Onsager's lower bound for Rh⁶⁺

Rh⁶⁺ (yttrium-like rhodium) has 39 electrons and a fixed nucleus, with H = Σᵢ(−½∇ᵢ² − 45/rᵢ) + W (continuum, nonrelativistic, atomic units), where W sums 1/rᵢⱼ over 741 pairs. Bound its lowest energy E by replacing W with a one-electron potential.

Bounds are rounded outwards (lower ones down, upper ones up). Gaps and percentages come from the printed numbers.

The Hartree–Fock determinant [Kr] 4d³ ⁴F gives E ≤ −4677. Its repulsion, 1651, is a spherical Hartree energy of 1782 less X = 131 for exchange and self-interaction. Dropping W leaves hydrogenic shells with 2, 8, 18 and 11 electrons, so E ≥ −45²(2/2 + 8/8 + 18/18 + 11/32) ≥ −6772.

Smear each electron into a unit cloud ∝ exp(−|x − xᵢ|²/s²). By Newton's theorem two clouds repel by at most 1/rᵢⱼ, and the 39 clouds minus any screening charge σ have positive Coulomb energy, a square that we drop. If σ is a sum of Gaussians with charges q and radii a,

W ≥ Σᵢu(rᵢ) − D,  u(r) = Σq erf(r/√(a² + s²))/r − 1/(√(2π)s),  D = ΣΣqq′/√(π(a² + a′²)).

The electrons are now independent, so E is at least the sum of the 39 lowest levels of −½∇² − 45/r + u, less D. One Gaussian, with q = 31.6, a = 0.26 and s = 0.089, makes u = 31.6 erf(r/√0.075521)/r − 1/(0.089√(2π)) and D = 31.6²/(0.26√(2π)) ≤ 1532.19. Sturm counts bound the levels from below, per electron: 1s² −888.08, 2s² −138.72, 2p⁶ −135.82, 3s² −30.32, 3p⁶ −27.18, 3d¹⁰ −19.93, 4s² −15.00, 4p⁶ −13.98, 4d³ −11.98, so E ≥ −3441.36 − 1532.19 ≥ −4974.

Mean radii run from 0.034 to 1.2, so let each electron take, at each r, the allowed s that makes u largest. Each row refits the parameters (the first four rows start from the later ones), and its gap is measured from −4677.

Gaussians in σ | total charge | allowed widths | E ≥ | gap | gap/X | seconds
1 | 31.6 | 0.089 | −4974 | 297 | 2.27 | 0.6
4 | 38.93 | 0.076 | −4909 | 232 | 1.77 | 0.5
4 | 38.9 | 0.045, 0.14 | −4839 | 162 | 1.24 | 0.6
4 | 39.02 | 0.04, 0.1, 0.27 | −4820 | 143 | 1.09 | 0.7
1 | 30.8 | all | −4910 | 233 | 1.78 | 0.4
2 | 35.7 | all | −4814 | 137 | 1.05 | 0.5
3 | 38.6 | all | −4802 | 125 | 0.954 | 1
4 | 38.9 | all | −4800 | 123 | 0.939 | 1

Of the first row's gap, more Gaussians alone remove 22%, free widths alone 22%, and both 59%.

With the single width 0.076, (q, a) = (0.93, 0.078), (6.6, 0.11), (17.8, 0.29), (13.6, 0.88) gives D ≤ 1648.26 and, per electron, the lower bounds 1s² −870.25, 2s² −131.58, 2p⁶ −126.29, 3s² −28.74, 3p⁶ −25.61, 3d¹⁰ −18.58, 4s² −10.59, 4p⁶ −9.59, 4d³ −7.82, so E ≥ −3260.52 − 1648.26 ≥ −4909.

The last row's (q, a) = (1.8, 0.034), (6.2, 0.1), (17.1, 0.29), (13.8, 0.85) gives D ≤ 1753.41 (the unrounded sum of self-energies near 38.0, 153, 402, 89.4 and cross terms near 119, 119, 32.9, 390, 113, 296). At a few radii, with one term for each Gaussian and the smeared electron's self-energy last, adding the terms as rounded:

r | best s | u(r) | screened charge 45 − ru
0.02 | 0.024 | 45 + 67 + 66 + 18 − 17 = 179 | 41.4
0.05 | 0.032 | 31.3 + 61.9 + 65.5 + 18.3 − 12.5 = 164.5 | 36.8
0.1 | 0.048 | 17.7 + 49.5 + 63.2 + 18.2 − 8.3 = 140.3 | 31.0
0.2 | 0.080 | 9.0 + 30.2 + 55.8 + 17.9 − 5.0 = 107.9 | 23.4
0.5 | 0.17 | 3.60 + 12.40 + 32.99 + 16.16 − 2.35 = 62.80 | 13.6
1 | 0.37 | 1.80 + 6.20 + 17.06 + 12.05 − 1.08 = 36.03 | 9.0
2 | 0.82 | 0.90 + 3.10 + 8.54 + 6.79 − 0.49 = 18.84 | 7.3

Its lowest levels, beside those of the bare nucleus:

subshell | electrons | −45²/2n² | level ≥ | running sum
1s | 2 | −1013 | −839.38 | −1678.76
2s | 2 | −253 | −124.86 | −1928.48
2p | 6 | −253 | −116.96 | −2630.24
3s | 2 | −113 | −26.15 | −2682.54
3p | 6 | −113 | −22.87 | −2819.76
3d | 10 | −113 | −16.63 | −2986.06
4s | 2 | −63.3 | −6.87 | −2999.80
4p | 6 | −63.3 | −5.77 | −3034.42
4d | 3 | −63.3 | −3.91 | −3046.15

So E ≥ −3046.15 − 1753.41 ≥ −4800, and the gap of 123 is 2.6% of the upper bound's size and 7.5% of the repulsion. Deleting each Gaussian in turn, without refitting, costs 39, 206, 513 and 98.

Evaluating each step in the determinant splits the gap (uncertified):

source | first row | last row
smearing | 137 | 53
square: clouds about their spherical mean | 94 | 67
square: that mean minus σ | 55 | 1
the rest: orbital relaxation, mesh and rounding | 11 | 2

The hole energy, u minus the potential of σ, stands in for exchange. Per electron:

orbital | ⟨r⟩ | s there | exchange | hole energy | ratio
1s | 0.034 | 0.027 | −15.4 | −23.3 | 1.5
2s | 0.15 | 0.064 | −5.95 | −10.5 | 1.8
2p | 0.13 | 0.058 | −5.84 | −11.6 | 2.0
3s | 0.40 | 0.14 | −2.74 | −4.90 | 1.8
3p | 0.39 | 0.14 | −2.59 | −5.05 | 1.9
3d | 0.37 | 0.13 | −2.31 | −5.12 | 2.2
4s | 0.98 | 0.36 | −1.01 | −1.99 | 2.0
4p | 1.0 | 0.37 | −0.852 | −1.90 | 2.2
4d | 1.2 | 0.44 | −0.718 | −1.61 | 2.2

Summed over the determinant's electrons, hole energies overshoot exchange by 16, 44, 47 and 11 in shells n = 1, 2, 3 and 4. The gap is 34 times the 4d orbital's binding energy, 3.64, far too coarse for ionization energies.